Hydrogen in a spherical cavity with a screening cloud and a Robin wall: local-energy bounds

In atomic units, H = −½∇² − 1/r + 1 − (4/27)r² acts in the 3D continuum region r < 1.5, with ∂ψ/∂r = −ψ at r = 1.5. The terms after the first two are the potential of a uniform cloud of charge −1 that fills the ball. Bound E, the lowest level with ℓ = 1, from both sides. Levels are counted within that sector.

Bounds are rounded outwards (lower ones down, upper ones up). Gaps come from the printed numbers.

Put r = 1.5x and write the radial function as r f(x). On 0 < x < 1,
  Hf = [−2x f″ − 8f′ − (6 − 9x + 3x³)f]/(9x).
The boundary condition is f′(1) = −(5/2)f(1). If f > 0 inside, E lies between the extremes of the local energy e = Hf/f (Barta). For e to stay finite, f needs f′(0) = −(3/4)f(0) (the cusp).

For f = a₀ + a₁x + a₂x² that means 3a₀ + 4a₁ = 0 and 5a₀ + 7a₁ + 9a₂ = 0, so f = 36 − 27x + x². Then e = (466 − 249x − 99x² + 81x³ − 3x⁴)/(324 − 243x + 9x²), which is least at x = 0 and greatest at x = 1, so 233/162 ≤ E ≤ 98/45.

Degree 3 allows:
  f = 8 − 6x − x² + x³,
  f′ = −6 − 2x + 3x²,
  f″ = −2 + 6x,
  9x·Hf = 128x − 84x² − 39x³ + 27x⁴ + 3x⁵ − 3x⁶,
  e = (128 − 84x − 39x² + 27x³ + 3x⁴ − 3x⁵)/(72 − 54x − 9x² + 9x³).
Expand both polynomials in x^j(1 − x)^(5 − j):
j | numerator | denominator | ratio
0 | 128 | 72 | 1.7778
1 | 556 | 306 | 1.8170
2 | 905 | 495 | 1.8283
3 | 686 | 378 | 1.8148
4 | 244 | 135 | 1.8074
5 | 32 | 18 | 1.7778
The denominators are positive, so f has no other zero and e is a weighted mean of the ratios. Rows 0 and 2, rounded outwards, prove 1.7777 ≤ E ≤ 1.8283. Subdivision sharpens that to 1.7777 ≤ E ≤ 1.8170, with e least at x = 0.

Degree 8 does better:
  f = 24228 − 18171x − 3316x² + 4205x³ − 1317x⁴ + 396x⁵ + 156x⁶ − 106x⁷ + 9x⁸,
  f′ = −18171 − 6632x + 12615x² − 5268x³ + 1980x⁴ + 936x⁵ − 742x⁶ + 72x⁷,
  f″ = −6632 + 25230x − 15804x² + 7920x³ + 4680x⁴ − 4452x⁵ + 504x⁶,
  9x·Hf = 393398x − 295023x² − 54006x³ + 68580x⁴ − 21129x⁵ + 4853x⁶ + 4407x⁷ − 2196x⁸ − 387x⁹ + 318x¹⁰ − 27x¹¹,
  e = (393398 − 295023x − 54006x² + 68580x³ − 21129x⁴ + 4853x⁵ + 4407x⁶ − 2196x⁷ − 387x⁸ + 318x⁹ − 27x¹⁰)/(218052 − 163539x − 29844x² + 37845x³ − 11853x⁴ + 3564x⁵ + 1404x⁶ − 954x⁷ + 81x⁸).
Expand both polynomials in x^j(1 − x)^(10 − j):
j | numerator | denominator | ratio
0 | 393398 | 218052 | 1.8041476
1 | 3638957 | 2016981 | 1.8041603
2 | 14993697 | 8310645 | 1.8041556
3 | 36223464 | 20077929 | 1.8041434
4 | 56778411 | 31471074 | 1.8041460
5 | 60257321 | 33399117 | 1.8041591
6 | 43772299 | 24261930 | 1.8041557
7 | 21443174 | 11885517 | 1.8041431
8 | 6761156 | 3747537 | 1.8041599
9 | 1234860 | 684450 | 1.8041639
10 | 98788 | 54756 | 1.8041493
Rows 7 and 9, rounded outwards, prove 1.8041431 ≤ E ≤ 1.8041640. Subdivision sharpens that to 1.8041476 ≤ E ≤ 1.8041571, with e least at x = 0.

The next level in the sector is Δ ≈ 6.18 higher. Polynomials fitted to flatten e about a numerical solution's energy, checked exactly, give:
degree | lower | upper | gap/Δ | seconds
4 | 1.796 | 1.813 | 0.0028 | 0.007
6 | 1.80399 | 1.80432 | 5.3e-5 | 0.01
8 | 1.80415392 | 1.80415438 | 7.4e-8 | 0.01

At E ≈ 1.804 the eigenfunction's series begins 1 − 0.75x − 0.137x² + 0.174x³ − 0.0545x⁴ + 0.0165x⁵, and f/24228 begins 1 − 0.75x − 0.137x² + 0.174x³ − 0.0544x⁴ + 0.0163x⁵. The printed f of degree 8 has ⟨r⟩ ≈ 1.122, against 1.122 for the eigenfunction (both uncertified). Its bounds are 1.5e-6 Δ apart, while its mean energy agrees with E to 1e-8 Δ.

Local-energy bounds on the same level with ∂ψ/∂r = −σψ at r = 1.5:
σ | lower | upper
0 | 0.8595 | 0.8596
0.7 | 1.5674 | 1.5675
7 | 3.4174 | 3.4175
∞ (ψ = 0) | 4.1114 | 4.1115